The mixture A₃B in a one-dimensional trap, with contact forces

Three bosons A of mass 1 and one particle B of mass 2 move in ℝ, each with p²/2m + ½mx² (ħ = ω = 1). A pair at distance r has V = 0.25δ(r) for AA and V = −0.75δ(r) for AB. E is the ground-state energy.

Bounds, including those on the pairs' levels, are rounded outwards (lower ones down, upper ones up). The gap and percentages come from the printed numbers.

The total mass is 3 + 2 = 5. Post's identity makes H − 1/2 a sum of pair terms ½wp² + ½kr² + V, with k = mm′/5 and w = (m + m′)²/(5mm′). For gδ(r) the lowest level is η√(wk), where 2Γ(¾ − η/2)/Γ(¼ − η/2) = −γ and γ = g/(w³k)^¼.
pair | number | k | w | √(wk) | γ | η | level ≥
AA | 3 | 1/5 | 4/5 | 0.4000 | 0.4419 | 0.7108 | 0.2843
AB | 3 | 2/5 | 9/10 | 0.6000 | −1.02062 | −0.3669 | −0.2202
So E ≥ 0.5 + 3 × 0.2843 − 3 × 0.2202 = 0.6923.

The internal kinetic energy of A₃ can be reshared, since any normalized mix of pᵢ − P/N, pⱼ − P′/N′ and two species' relative momentum is conjugate to r, with P and P′ their total momenta. A share s from N bosons of total mass M gives like pairs w = 4s/M, and n unlike pairs √w = Σ√(s(N − 1)²/Mn) + √((M + M′)²/5MM′n). A gives 0.22 (was 3/5) to AA and 0.78 (was 2/5) to AB (8 ms to optimize).
pair | w, rounded down | √(wk) | γ | η | level ≥
AA | 0.22 × 4/3 ≥ 0.29333 | 0.2422 | 0.9379 | 0.8760 | 0.2121
AB | [√(0.78 × 4/9) + √(5/18)]² ≥ 1.2450 | 0.7057 | −0.8001 | −0.1222 | −0.0863
Now E ≥ 0.5 + 3 × 0.2121 − 3 × 0.0863 = 0.8774.

From above take exp(−½Σar²), with a = 0.17 for AA and 0.69 for AB. A pair has ⟨r²⟩ = (1/2)R and ⟨δ⟩ = 1/√(πR), where R is its resistance in a network of conductances a. Modes within A have stiffness 3 × 0.17 + 1 × 0.69 = 1.2. Energies are rounded up.
pair | R | (1/4)a(1/m + 1/m′) | (1/4)kR | ⟨V⟩ | all such pairs
AA | 2/1.2 ≈ 1.667 | 0.0850 | 0.0834 | 0.1093 | 0.8331
AB | (2/3)/1.2 + 1/2.070 ≈ 1.039 | 0.2588 | 0.1039 | −0.4151 | −0.1572
With the centre of mass, E ≤ 1.1759.

So 0.8774 ≤ E ≤ 1.1759. The gap 0.2985 is 19% of the trial state's Σ|⟨V⟩| = 1.57, and resharing closed 38% of Post's. Gaussians of the unrounded widths overshoot the reshared levels by totals of 0.0738 for AA and 0.2243 for AB, leaving 0.0004 for the trial state's extra kinetic energy and rounding. Attraction wins, as E is below the free 2.

Changing only AB gives:
V for AB | A's share to AB | Post | reshared | upper
0.75δ(r) | 0.45 | 2.969 | 2.970 | 3.209
−0.375δ(r) | 0.63 | 1.617 | 1.655 | 1.762
−1.5δ(r) | 0.91 | −2.298 | −1.300 | −0.243